Anticommutation bounds for Ising bonds with mixed axes in a field on a tube of 4 stacked triangles

With Pauli matrices X, Y, Z on 12 sites, H is the sum of
−3XᵢXⱼ on i–j = 1–2, 1–3, 2–3, 4–7, 5–8, 6–9, 10–11, 10–12, 11–12
−ZᵢZⱼ on i–j = 1–4, 2–5, 3–6, 4–5, 4–6, 5–6, 7–8, 7–9, 7–10, 8–9, 8–11, 9–12
−Zᵢ on every site
Bound its lowest eigenvalue E₀.

Bounds, including those on the stars' eigenvalues, are rounded outwards (lower ones down, upper ones up). Percentages come from the printed bounds.

The 33 terms alone give E₀ ≥ −9×3 − 24×1 = −51. If strings P anticommute in pairs, (Σ cP)² = Σ c². Split H into such groups, and add up their minima:
  −3X₁X₂ − Z₁Z₄ ≥ −√10
  −3X₁X₃ − Z₁ ≥ −√10
  −3X₂X₃ − Z₃Z₆ ≥ −√10
  −3X₄X₇ − Z₄ ≥ −√10
  −3X₅X₈ − Z₅ ≥ −√10
  −3X₆X₉ − Z₆ ≥ −√10
  −3X₁₀X₁₁ − Z₇Z₁₀ ≥ −√10
  −3X₁₀X₁₂ − Z₁₂ ≥ −√10
  −3X₁₁X₁₂ − Z₁₁ ≥ −√10
  the 15 terms left, one by one, ≥ −15
So E₀ ≥ −9×√10 − 15×1 ≥ −43.461.

Halving some terms between two groups does better:
  −1.5X₁X₂ − Z₁ ≥ −√3.25
  −1.5X₁X₂ − Z₂ ≥ −√3.25
  −1.5X₁X₃ − Z₁Z₄ ≥ −√3.25
  −1.5X₁X₃ − Z₃Z₆ ≥ −√3.25
  −1.5X₂X₃ − Z₂Z₅ ≥ −√3.25
  −1.5X₂X₃ − Z₃ ≥ −√3.25
  −1.5X₄X₇ − Z₄Z₅ ≥ −√3.25
  −1.5X₄X₇ − Z₄ ≥ −√3.25
  −1.5X₅X₈ − Z₅Z₆ ≥ −√3.25
  −1.5X₅X₈ − Z₇Z₈ ≥ −√3.25
  −1.5X₆X₉ − Z₄Z₆ ≥ −√3.25
  −1.5X₆X₉ − Z₇Z₉ ≥ −√3.25
  −1.5X₁₀X₁₁ − Z₈Z₁₁ ≥ −√3.25
  −1.5X₁₀X₁₁ − Z₁₀ ≥ −√3.25
  −1.5X₁₀X₁₂ − Z₇Z₁₀ ≥ −√3.25
  −1.5X₁₀X₁₂ − Z₁₂ ≥ −√3.25
  −1.5X₁₁X₁₂ − Z₉Z₁₂ ≥ −√3.25
  −1.5X₁₁X₁₂ − Z₁₁ ≥ −√3.25
  the 6 terms left, one by one, ≥ −6
So E₀ ≥ −18×√3.25 − 6×1 ≥ −38.450.

Or split H into stars, each with the field on a site and half of each of its bonds. Their lowest eigenvalues are at least −3.355 for {1,2,3,10,11,12} and −2.916 for {4…9}, so E₀ ≥ −37.626.

From above, take a stabilizer state with Z₄ = Z₅ = Z₆ = Z₇ = Z₈ = Z₉ = X₁X₂ = X₁X₃ = X₁₀X₁₁ = X₁₀X₁₂ = +1. Then X₂X₃ = X₁X₂·X₁X₃ = +1, X₁₁X₁₂ = X₁₀X₁₁·X₁₀X₁₂ = +1, Z₄Z₅ = Z₄·Z₅ = +1, Z₄Z₆ = Z₄·Z₆ = +1, Z₅Z₆ = Z₅·Z₆ = +1, Z₇Z₈ = Z₇·Z₈ = +1, Z₇Z₉ = Z₇·Z₉ = +1 and Z₈Z₉ = Z₈·Z₉ = +1. The other 15 terms average 0, as each anticommutes with one of these (X₄X₇ with Z₄, X₅X₈ with Z₅, X₆X₉ with Z₆, Z₁Z₄ with X₁X₂, Z₂Z₅ with X₁X₂, Z₃Z₆ with X₁X₃, Z₇Z₁₀ with X₁₀X₁₁, Z₈Z₁₁ with X₁₀X₁₁, …). So E₀ ≤ −6×3 − 12×1 = −30.

A Lanczos vector on 4096 states certifies E₀ ≤ −34.56043. Relative to that upper bound, the groups are 11% off, the stars 8.9% and the stabilizer state 13%. A moment bound minimizes ⟨H⟩ requiring only ⟨O†O⟩ ≥ 0, for O in the span of 1 and:
  the 36 single Paulis (16 moments after symmetry): E₀ ≥ −41.372, 20% off
  the 33 terms, knowing only which anticommute (Lovász): E₀ ≥ −36.634, 6.0% off
  the terms, with their true products (58 moments): E₀ ≥ −35.073, 1.5% off
  + all strings on a site or bond (145 moments, 0.2 s): E₀ ≥ −34.574, 0.039% off
  + products of touching terms (226 moments, 0.5 s): E₀ ≥ −34.5608, 0.0011% off
  + products of any two terms (1269 moments, 48 s): E₀ ≥ −34.5605, <0.001% off

Uncertified means of each type of term:
term | Lovász | last relaxation | a ground state
XX | 0.755 | 0.715 | 0.715
ZZ | 0.677 | 0.608 | 0.608
Z | 0.677 | 0.665 | 0.665